Weighted clusters for the mixed-field Ising antiferromagnet on the diamond lattice, g = 4, h = 1.5

Spins 1/2 with Pauli matrices X, Y, Z sit on the infinite diamond lattice. Its 3D cell has two sites (A1, A2), and A2(1,0,0) is A2 shifted by (1,0,0) cells. Each cell's four bonds are equivalent, with J = 1: A1–A2, A1–A2(1,0,0), A1–A2(0,1,0), A1–A2(0,0,−1).
H = Σ J ZᵢZⱼ − h Σ Xᵢ − g Σ Zᵢ counts each bond once, with g = 4 and h = 1.5. Bound the ground-state energy per site, e.

Bounds are rounded outwards (lower ones down, upper ones up). Gaps and percentages come from the printed numbers.

Let z be the mean of ⟨ZZ⟩ over the bonds, x that of ⟨X⟩ over the sites and m that of ⟨Z⟩ over the sites. Then e = 2z − 1.5 x − 4m. A site's X term anticommutes with its half of its bonds plus its Z term, of norm 6. Their squares add, so e ≥ −√(1.5² + 6²) ≥ −6.1847.

Any state bounds e from above. These repeat a unit along the given cell vectors, perhaps with commuting or disjoint gates on top, so that interval arithmetic can evaluate them on the infinite lattice.
optimized unit | repeated by | e ≤
two unentangled spins | (1,0,0) (0,1,0) (0,0,1) | −2.9036
two spins with 4 commuting gates exp(−iθSᶻSᶻ), one a bond, in local axes | (1,0,0) (0,1,0) (0,0,1) | −2.9613
one 16-site cluster | (2,−1,0) (1,0,2) (0,2,0) | −2.9410
one 14-site cluster joined by three 4-site and one 2-site gate | (2,−1,0) (1,0,2) (0,2,1) | −2.9666

For Anderson's cluster bound, spread one cell's total couplings, 4 for z, −3 for x and −8 for m, over the matching terms in a cluster, to make an operator W. Averaged over its symmetry copies, ⟨W⟩ = 2e in the ground state, so e ≥ λ/2 for its lowest eigenvalue λ. The weights can be tuned, and other terms added with weights that cancel over equivalent places, since neither changes that average. These are five of 20 clusters tried with tuned weights, each the best trade-off of bound and simplicity in its size range, except III, picked as a weaker contrast:
I, A1 with its four neighbours: A1, A2, A2(1,0,0), A2(0,1,0), A2(0,0,−1)
II, a bond with its six neighbours: A1, A2, A1(−1,0,0), A1(0,−1,0), A1(0,0,1), A2(1,0,0), A2(0,1,0), A2(0,0,−1)
III, A1 with three of its four neighbours and six further sites: A1, A2(1,0,0), A2(0,1,0), A2(0,0,−1), A1(1,0,0), A1(0,1,0), A1(0,0,−1), A2(1,1,0), A2(1,0,−1), A2(0,1,−1)
IV, A1 with its four neighbours and six further sites: A1, A2, A2(1,0,0), A2(0,1,0), A2(0,0,−1), A1(1,−1,0), A1(−1,1,0), A1(1,0,1), A1(−1,0,−1), A1(0,1,1), A1(0,−1,−1)
V, a hexagon with six of its twelve neighbours: A1, A2, A1(−1,0,0), A2(−1,1,0), A1(−1,1,0), A2(0,1,0), A1(0,1,0), A1(0,−1,0), A2(1,0,0), A2(−1,0,0), A1(−2,1,0), A2(−1,2,0)

The table has certified lower bounds on e, with the number of free weights in brackets. The gap is from a row's best bound to the best trial state's energy, relative to that energy's magnitude, 2.9666.
cluster | sites | bonds | equal weights | tuned weights | added pair terms | added three-site terms | gap | seconds
I | 5 | 4 | −4.5764 | −3.0058 (2) | −3.0058 (3) | none free | 1.3% | <0.1
II | 8 | 7 | −3.8361 | −2.9927 (3) | −2.9849 (12) | −2.9847 (36) | 0.61% | 0.9
III | 10 | 12 | −3.2573 | −3.0086 (2) | −2.9984 (8) | −2.9976 (38) | 1.0% | 3
IV | 11 | 10 | −3.6988 | −2.9911 (8) | −2.9805 (42) | not run | 0.47% | 17
V | 12 | 12 | −3.3778 | −2.9992 (3) | −2.9966 (17) | not run | 1.0% | 6
On IV, tuned weights close 97% of the gap from −3.6988 and added pair terms 1.4%. The 11 sites of IV beat the 12 of V by 0.0161.

Number the sites of II from 1 to 8. Each row's terms share its weight evenly.
for | terms | equal weight | mean in a ground state of that W | tuned weight
z | 1–2 | 4/7 | −0.063 | 1.15
z | 1–6, 1–7, 1–8, 2–3, 2–4, 2–5 | 24/7 | −0.458 | 2.85
x | 1, 2 | −0.75 | 0.797 | −2.52
x | 3, 4, 5, 6, 7, 8 | −2.25 | 0.334 | −0.48
m | 1, 2 | −2 | −0.435 | −5.59
m | 3, 4, 5, 6, 7, 8 | −6 | 0.931 | −2.41
Equal weights let m be −0.435 on site 1 but 0.931 on the equivalent site 3. Tuning gives these two terms the weights −2.8 and −0.40, and both means become 0.565 in a mixture of the tuned W's lowest states. With these rounded weights, interval Cholesky factorization proves W ≥ −5.9854, so e ≥ −2.9927.

That optimum still tells apart operators that the lattice makes equivalent. Added terms equalize the set below, the best of up to four tried, using one of the nine further free weights.
added terms | mean beforehand | weight
Y₁Y₅, Y₂Y₆, Y₂Y₇, Y₁Y₃, Y₁Y₄, Y₂Y₈ | −0.019 | 0.16
Y₃Y₄, Y₃Y₅, Y₄Y₅, Y₆Y₇, Y₆Y₈, Y₇Y₈ | −0.151 | −0.16
The six earlier weights are now 1.03, 2.97, −2.61, −0.39, −5.57, −2.43. With this rounding, W ≥ −5.9722, so e ≥ −2.9861, a gain of 0.0066. The table's −2.9849 comes from a separate certificate, with all twelve free weights tuned to seven decimals.

The best lower bound is the table's entry for IV with added pair terms, whose certificate isn't printed. So −2.9805 ≤ e ≤ −2.9666, which is 0.0630 to 0.0769 below the unentangled state's −2.9036. Diagonalizing 16 sites with periods (2,0,2) (1,−1,−1) (0,2,0) gives an uncertified −2.9769.
uncertified mean | optimum of cluster IV | best trial state | difference × coefficient in e
z | 0.2251 | 0.2928 | 0.1354
x | 0.7457 | 0.7506 | −0.0074
m | 0.5780 | 0.6066 | −0.1144
The last column adds up to 0.0136, which differs from cluster IV's gap of 0.0139 owing to rounding.

Retuning cluster IV, without added terms, at other values of g gives these bounds, beside its uncertified means:
g | e ≥ | z | x | m
1 | −2.3045 | −0.82 | 0.41 | 0.04
2 | −2.3694 | −0.71 | 0.49 | 0.10
3 | −2.5512 | −0.32 | 0.68 | 0.30
5 | −3.6543 | 0.52 | 0.65 | 0.74
6 | −4.4565 | 0.71 | 0.52 | 0.85
8 | −6.2661 | 0.88 | 0.34 | 0.94
Used as a trial state at another g, the original ground state has energy e + (−m)(g − 4), which can't be below that row's bound. Since e ≤ −2.9666, g = 5 gives m ≤ (−3.6543 + 2.9666)/(−1) ≤ 0.688 and g = 3 gives m ≥ (−2.5512 + 2.9666)/1 ≥ 0.415.